Free energy of a sixteen-vertex model on the square lattice

Each edge of the infinite square lattice is empty (0) or carries a bond (1). A vertex has Boltzmann weight 2 with no bond; 3 with one bond; 1 with two bonds at a right angle or four bonds; and is otherwise forbidden. Bound κ = lim Z^(1/N), where Z sums these weights on a rectangle of N vertices, with the outgoing edges free. The free energy per vertex is −kT ln κ.

Bounds are rounded outwards (lower ones down, upper ones up). Gaps and percentages come from the printed numbers.

Let λₙ and μₙ be the growth factors of Z per row on an open strip and on a cylinder, with rows of n vertices. Building Z column by column instead uses a matrix S that is symmetric, because the weights are mirror symmetric. Rayleigh's principle for S, with half of a strip as trial vector, gives κ^(n−m) ≥ λₙ/λₘ for even m < n, and tr Sⁿ gives κⁿ ≤ μₙ for even n (Calkin–Wilf).

Each growth factor is the top eigenvalue of a transfer matrix T, in which a row stands for the n edges that lead to the next. Rows equivalent under spatial symmetry form one class. Entry (i, j) sums the weights of all rows of class j that can follow one of class i. Rows that are forbidden, or that nothing can follow, are left out.

With no vertices a row is one free edge, so λ₀ = 2.
Strip of 1, on 0, 1: T = [8 5; 5 1], so λ₁ = (9 + √149)/2 ≈ 10.603.
Strip of 2, on 00, 01, 11: T = [34 46 17; 23 20 1; 17 2 1] has the characteristic factor x³ − 55x² − 615x + 4662, so λ₂ ≈ 63.526.
Cylinder of 2, joined both ways round, on 00, 01, 11: T = [22 24 11; 12 11 0; 11 0 1] has the characteristic factor x³ − 34x² − 134x + 1377, so μ₂ ≈ 36.632.
Strip of 3, on 000, 001, 010, 011, 101, 111: T = [140 182 105 154 56 56; 91 71 77 61 12 4; 105 154 9 6 56 1; 77 61 3 4 4 1; 56 24 56 8 0 0; 56 8 1 2 0 1] maps (36, 19, 20, 11, 10, 6) to (13188, 6980, 7518, 4081, 3680, 2216), so 13188/36 ≤ λ₃ ≤ 7518/20. Numerically, λ₃ ≈ 368.50.
Cylinder of 3, on 000, 001, 011, 111: T = [62 153 114 36; 51 85 42 1; 38 42 2 0; 36 3 0 1] maps (31, 18, 10, 6) to (6032, 3537, 1954, 1176), so 6032/31 ≤ μ₃ ≤ 3537/18. Numerically, μ₃ ≈ 195.54.
Strip of 4, on 0000, 0001, 0010, 0011, 0101, 0110, 0111, 1001, 1011, 1111: T = [586 778 834 614 516 349 508 265 382 185; 389 322 565 210 245 254 203 33 50 13; 417 565 394 269 290 15 17 191 197 4; 307 210 269 200 30 5 9 11 25 4; 258 245 290 30 185 12 4 39 13 0; 349 508 30 10 24 9 6 185 8 1; 254 203 17 9 4 3 4 13 4 1; 265 66 382 22 78 185 26 9 6 1; 191 50 197 25 13 4 4 3 1 0; 185 26 8 8 0 1 2 1 0 1] maps (52, 28, 29, 16, 15, 17, 9, 15, 8, 5) to (112467, 59769, 62453, 33846, 32870, 36813, 19908, 31795, 17797, 10763), so 33846/16 ≤ λ₄ ≤ 17797/8. Numerically, λ₄ ≈ 2154.7.
Cylinder of 4, on 0000, 0001, 0011, 0101, 0111, 1111: T = [322 840 700 252 504 119; 210 494 264 153 139 3; 175 264 132 18 12 1; 126 306 36 119 6 0; 126 139 12 3 2 0; 119 12 4 0 0 1] maps (28, 15, 9, 8, 5, 3) to (32809, 17594, 10255, 9424, 5755, 3551), so 10255/9 ≤ μ₄ ≤ 3551/3. Numerically, μ₄ ≈ 1167.2.

Each eigenvalue lies between a Rayleigh quotient and the largest ratio (Tv)ᵢ/vᵢ of a positive vector (Collatz–Wielandt), and what follows uses those enclosures unrounded, or the exact values. The table skips some odd n, takes the best m, and gives the least gap so far in ln κ over the estimated entropy, Δ ≈ 0.893 per vertex.
n | m | κ ≥ | κ ≤ | gap/Δ | time
1 | 0 | 5.3016 | – | – | <0.01 s
2 | 0 | 5.6358 | 6.0525 | 8.0% | <0.01 s
3 | 2 | 5.8007 | – | 4.8% | <0.01 s
4 | 2 | 5.8239 | 5.8450 | 0.40% | <0.01 s
5 | 4 | 5.8355 | – | 0.18% | <0.01 s
6 | 4 | 5.8369 | 5.8383 | 0.027% | <0.01 s
8 | 6 | 5.837826 | 5.837900 | 0.0014% | <0.01 s
10 | 8 | 5.8378786 | 5.8378831 | 8.6×10⁻⁵% | 0.01 s
12 | 10 | 5.83788190 | 5.83788218 | 5.4×10⁻⁶% | 0.05 s
14 | 12 | 5.837882108 | 5.837882126 | 3.5×10⁻⁷% | 0.2 s

Parity matters here: λ₂/λ₁ = 5.991 exceeds κ and μ₃^(1/3) = 5.804 is below κ. In ln κ, the row n = 4 lies 0.27% of Δ below the best lower bound and 0.14% above the best upper one, whereas the naive λ₄^(1/4) = 6.813 lies 17% above the upper.

Altogether 1.7643680783 ≤ ln κ ≤ 1.7643680815. Averaging each vertex weight independently, like Pauling, gives κ ≈ 4 × 19/16 = 4.7500, whose logarithm lies 23% of Δ below the lower bound.